Second-order bounds on the electron repulsion of H₂CPH

H₂CPH has a symmetric H₂C–P unit in the yz plane, with z pointing from C to P, and H′ turned about z by τ from the +y side. It has C–H = 1.10 Å, C–P = 1.67 Å, P–H′ = 1.44 Å, ∠HCP = 122°, ∠CPH′ = 97° and τ = 0°. Ĥ is the Coulomb Hamiltonian of 8 electrons (16 more are frozen) in 8 orbitals: 8a′² 9a′² 10a′² 2a″² of Hartree–Fock (RHF) in cc-pVDZ, and the lowest 4 of the 5 virtual combinations closest to the STO-3G space. Its rounded integrals define a finite-basis problem, not the continuum one. Energies are in Eh, with totals counted from E(RHF) = −380.309 Eh. The Fock levels are 8a′ −0.607 (49% on C), 9a′ −0.519 (34% on C), 10a′ −0.393 (75% on P), 2a″ −0.359, 3a″ 0.185, 11a′ 0.402 (52% on P), 12a′ 0.544 (39% on C) and 13a′ 0.641 (46% on C). Percentages are uncertified weights of orbitals on sets of like atoms and, below, of vectors in excitations i → a of the RHF determinant (only the largest are listed).

ψ is the lowest of 924 ¹A′ states (in Cs), and A is the electron repulsion, Σ1/r_ij over pairs of the 8 active electrons (in Eh). Operators are projected on these states. Enclose ⟨A⟩ in ψ with a width quadratic in the error of the trial states φ: configuration interaction with at most a given number of unpaired electrons, the seniority. A sharp floor under the second level may be used. Bounds are rounded outwards. Widths are taken from the printed bounds; other table entries, intermediate steps and diagnostics use unrounded values.

As exceptions, shares of the width and ratios quoted in the text come from the printed numbers. The bound s on the sine of φ's angle to ψ is rounded up.

On the ¹A′ states, verified factorizations give A₋ = 8.26 ≤ A ≤ A₊ = 13.45. The second ¹A′ level (90% 2a″ → 3a″), rounded down, is β = 0.304. A verified Cholesky factorization of Ĥ − β plus a rank-one term proves that only ψ lies below it (this step needs the whole matrix, and is not timed below). Let E and a be the means in φ, r = (Ĥ − E)φ, σ = ‖r‖ and f = (A − a)φ. By Temple and Eckart, the sine of φ's angle to ψ is at most s = σ/√(σ² + (β − E)²).

For x ⊥ φ, subtracting [Ĥ, |x⟩⟨φ| − |φ⟩⟨x|] from A leaves ⟨A⟩ unchanged since ψ is an eigenstate (the hypervirial theorem). In φ, the mean becomes a′ = a − 2⟨r, x⟩ and the spread ρ = ‖f − Kx‖, where K is Ĥ − E projected off φ. Splitting ψ along and across φ then puts ⟨A⟩ between a′ ∓ 2sρ + s²(A∓ − a′ ∓ 2σ‖x‖), and solving Kx ≈ f removes the term linear in s.

Seniority 4 has E = −0.0561 and σ = 0.01264, so s = 0.01264/√(0.01264² + 0.3601²) ≈ 0.0351. It has a = 9.06342, ‖f‖ = 0.4674 and ⟨r, f⟩ = 0.000321. On f, K has mean 0.88835 and root mean square 0.93584, so the best multiple is x = (0.88835/0.93584²) f = 1.01 f, with ρ = 0.4674×√(1 − (0.88835/0.93584)²) ≈ 0.147. With x minimizing ρ among m vectors f, Kf, …:
m | ms | ρ | ‖x‖ | a′ | 2sρ | lower | upper
0 | – | 0.467 | 0 | 9.06342 | 0.0328 | 9.029 | 9.102
1 | 3 | 0.147 | 0.474 | 9.06277 | 0.0103 | 9.051 | 9.079
2 | 6 | 0.0650 | 0.560 | 9.06279 | 0.00456 | 9.057 | 9.073
4 | 10 | 0.0299 | 0.595 | 9.06276 | 0.00210 | 9.059 | 9.071
8 | 14 | 0.00372 | 0.617 | 9.06274 | 0.000261 | 9.0614 | 9.0685
16 | 20 | 1.81×10⁻⁵ | 0.617 | 9.06275 | 1.27×10⁻⁶ | 9.0617 | 9.0682

At m = 8 the bounds are 9.06274 − 0.000261 − 0.00123×(0.803 + 0.016) and 9.06274 + 0.000261 + 0.00123×(4.387 + 0.016). The two terms in ρ are then 7.4% of the width, against 90% at m = 0. The last x is 27% 2a″ → 3a″, 20% 8a′ → 11a′ and 14% 10a′ → 11a′, and its largest contributions to a′ − a are −9.3×10⁻⁵ (9a′ 10a′ 2a″ → 3a″ 11a′ 13a′), −8.6×10⁻⁵ (8a′ 9a′ 2a″ → 3a″ 11a′ 12a′) and −8.3×10⁻⁵ (8a′ 9a′ 10a′ → 11a′ 12a′ 13a′).

Diagonalization gives 9.06277, from which these errors are counted. Each row uses the first m within 15% of its best width, and the last column divides its width by 0.0804, the distance from RHF's 9.1432 to the uncertified true 9.0628 (A₋ or A₊ marks a bound no better than that):
φ | dimension | σ | s | error of a | of the last a′ | width at m = 0 | m used | lower | upper | relative width
RHF | 1 | 0.255 | 0.643 | 0.080 | −0.033 | 3.4 | 2 | 8.4 | 11.2 | 35
seniority 0 | 70 | 0.166 | 0.440 | 0.031 | −0.0077 | 2.0 | 2 | 8.7 | 10.1 | 17
seniority 2 | 390 | 0.134 | 0.363 | 0.020 | −0.0067 | 1.5 | 4 | 8.90 | 9.69 | 9.8
seniority 4 | 750 | 0.0126 | 0.0351 | 0.00065 | −2.3×10⁻⁵ | 0.073 | 8 | 9.0614 | 9.0685 | 0.088
seniority 6 | 910 | 0.00240 | 0.00668 | 4.7×10⁻⁶ | −5.8×10⁻⁷ | 0.014 | 16 | 9.06273 | 9.06297 | 0.0030

From seniority 0 to seniority 6, s falls 66-fold, the plain width 140-fold and the corrected one 5800-fold. The RHF value, 9.143171, is first excluded by seniority 4, and seniority 6 proves that correlation in this space lowers ⟨A⟩ by 0.08020 to 0.08045 Eh.

Changing C–P from 1.67 Å, with new orbitals, seniority 6 gives:
C–P | RHF | range | s | m | ρ | a′ | lower | upper
1.50 Å | 9.388 | [8.23, 13.38] | 0.0048 | 16 | 2.0×10⁻⁵ | 9.30215 | 9.30212 | 9.30225
2.00 Å | 8.731 | [7.91, 13.42] | 0.0098 | 16 | 4.0×10⁻⁵ | 8.64659 | 8.64651 | 8.64705
2.30 Å | 8.367 | [7.63, 13.47] | 0.017 | 16 | 0.00015 | 8.3086 | 8.3083 | 8.3101
2.70 Å | 7.943 | [7.35, 13.64] | 0.053 | 16 | 0.00087 | 7.962 | 7.960 | 7.978

So ⟨A⟩ falls at each step from 1.50 Å to 2.70 Å.